Is there a complete gap above band 2 of a hexagonal lattice with plane group p31m?

An atom in the infinite continuum has H = −∇² + V with

V = 2.5 [cos x + cos y + cos(x − y)] − [sin(2x − y) − sin(x − 2y) − sin(x + y)] − [cos(3x − 2y) + cos(3x − y) + cos(2x − 3y) + cos(2x + y) + cos(x − 3y) + cos(x + 2y)].

The coordinates are the phases bᵢ·r of the cell's reciprocal basis, so ∇² = ∂x² + ∂x∂y + ∂y², with energies in units of ħ²b₁²/2m. Reciprocal vectors G = (h, j) have integer entries, and |G|² = h² + hj + j². Bound Δ = min E₃(k) − max E₂(k), over the whole Brillouin zone of the primitive cell.

Bounds are rounded outwards (lower ones down, upper ones up), and squared distances are rounded up. Percentages and bounds on Δ come from the printed numbers, unless marked “before rounding” or “by slope”.

Term by term V ≥ −(2.5×3 + 1×3 + 1×6) = −16.5, and subdividing the cell proves V ≥ v = −5.36. Treated as separate oscillators (uncertified), the wells give no gap above band 2, to the digits shown.

well at (in units of π) | per primitive cell | V | curvatures κ | quanta √(2κ) | lowest level
(0.54, 0.91) | 6 | −5.35 | 7.32, 17.0 | 3.83, 5.83 | −0.52
(0, 0) | 1 | 1.50 | 17.3, 17.3 | 5.88, 5.88 | 7.38

Symmetry and time reversal leave 1/12 of the zone, a triangle with corners Γ = (0, 0), M = (1/2, 0) and K = (1/3, 1/3), where |k|² ≤ 1/3. Plane waves up to a cutoff give upper bounds. On the rest H(k) ≥ d(G) = (|G| − |k|max)² − 5.36. If every d exceeds −1.5, subtracting Σ V|G⟩⟨G|V/(d + 1.5) over them (Schur) gives a lower matrix, whose levels below −1.5 are lower bounds at every k. Where a coarse search puts the edges, the two matrices give:

G² up to | waves | least d | E₂ at Γ | E₃ at K
3 | 13 | (√4 − 0.577)² − 5.36 ≈ −3.3 | ≤ −1.499, no lower bound | ≤ −1.146, no lower bound
4 | 19 | (√7 − 0.577)² − 5.36 ≈ −1.1 | [−15.544, −1.511] | [−15.023, −1.286]
13 | 55 | (√16 − 0.577)² − 5.36 ≈ 6.4 | [−1.7899, −1.7819] | [−1.659, −1.606]
27 | 97 | (√28 − 0.577)² − 5.36 ≈ 16.9 | [−1.7870, −1.7850] | [−1.6377, −1.6357]
49 | 187 | (√52 − 0.577)² − 5.36 ≈ 38.7 | [−1.786234, −1.786230] | [−1.637129, −1.637121]

With 187 waves, the symmetry points and corners show that Δ ≤ −1.637 + 1.787 = 0.15:

k | levels for V = 0 | lower bands, roughly | E₂ | E₃
Γ | 0, 1 (×6) | −2.33 | [−1.787, −1.786] | [−1.615, −1.614]
M | 1/4 (×2), 3/4 (×2) | −2.22 | [−2.088, −2.087] | [−1.630, −1.629]
K | 1/3 (×3) | −2.16 | [−2.162, −2.161] | [−1.638, −1.637]

In between, use that H(k) − |k|² is affine in k. Cut the domain into six cells and freeze the two lowest states of each centre. Their top Ritz value is at least E₂ and convex in k, so the corners prove E₂ ≤ −1.765:

corners | top Ritz value there
Γ, (1/8, 0), (1/24, 1/24) | −1.765, −1.840, −1.810
(1/24, 1/24), (1/8, 0), (1/12, 1/12) | −1.808, −1.845, −1.863
(1/12, 1/12), (1/4, 0), (1/6, 1/6) | −1.859, −1.936, −1.975
(1/8, 0), (1/4, 0), (1/12, 1/12) | −1.848, −1.946, −1.855
(1/6, 1/6), M, K | −1.967, −2.043, −2.126
(1/4, 0), M, (1/6, 1/6) | −1.947, −2.074, −1.955

For E₃, cut the domain afresh, and in each cell add to the lower matrix a large multiple of the projector on the centre's two lowest states. That has rank two, so the least eigenvalue μ is still at most E₃. For any point c, μ − |k − c|² is concave in k, so its least value at the corners bounds the whole cell. With rounded entries this gives E₃ ≥ −1.668:

corners | μ there | c | squared distance to c | least difference
Γ, (1/4, 0), (1/12, 1/12) | −1.656, −1.628, −1.625 | (0.07, 0) | 0.005, 0.033, 0.009 | −1.661
(1/12, 1/12), (1/4, 0), (1/6, 1/6) | −1.622, −1.636, −1.631 | (0.22, 0.06) | 0.017, 0.003, 0.009 | −1.640
(1/6, 1/6), (1/3, 1/12), K | −1.632, −1.641, −1.656 | (0.29, 0.26) | 0.036, 0.026, 0.011 | −1.668
(1/4, 0), M, (1/6, 1/6) | −1.627, −1.639, −1.648 | (0.32, 0.09) | 0.020, 0.025, 0.018 | −1.666
(1/3, 1/12), (5/12, 1/6), K | −1.641, −1.635, −1.652 | (0.33, 0.23) | 0.022, 0.007, 0.012 | −1.664
(1/3, 1/12), M, (5/12, 1/6) | −1.630, −1.637, −1.641 | (0.44, 0.1) | 0.014, 0.008, 0.004 | −1.645

Conversely, E₂ ≥ −1.786234 at Γ and E₃ ≤ −1.637121 at K, so Δ ≤ 0.149113. The slack is the distance to that, as a share of its size. Now bisect the worst cell repeatedly, each half keeping its parent's bound if that is better. Here the corner values and distances aren't rounded. For comparison, the last column uses only that √(E + 5.36) has slope at most 1 in k, with at least as many cells.

cells | max E₂ ≤ | min E₃ ≥ | Δ ≥ | slack | time | Δ ≥, by slope
1 + 1 | −1.659 | −1.765 | −0.106 | 171% | 49 ms | −2.207
6 + 6 | −1.765 | −1.666 | 0.099 | 34% | 0.4 s | −0.793
24 + 24 | −1.7862 | −1.6401 | 0.1461 | 2.0% | 1.7 s | −0.262
24 + 100 | −1.786230 | −1.637132 | 0.149098 | 0.010% | 7.4 s | −0.022

So 0.149098 ≤ Δ ≤ 0.149113, and the gap is complete. Before rounding, the cutoff's uncertainty in the two levels behind the upper bound makes up 78% of this interval. Discarding the cells whose bounds rule them out puts the maximum within 0.0012 of Γ and the minimum within 0.066 of K, up to symmetry, so the gap is indirect.

The same proof at other depths gives:

V scaled by | max E₂ | min E₃ | Δ
0.25 | [0.354, 0.355] | [0.362, 0.363] | [0.007, 0.009]
0.5 | [−0.327, −0.326] | [−0.185, −0.184] | [0.141, 0.143]
0.75 | [−1.041, −1.040] | [−0.875, −0.874] | [0.165, 0.167]
1 | [−1.786234, −1.786230] | [−1.637132, −1.637121] | [0.149098, 0.149113]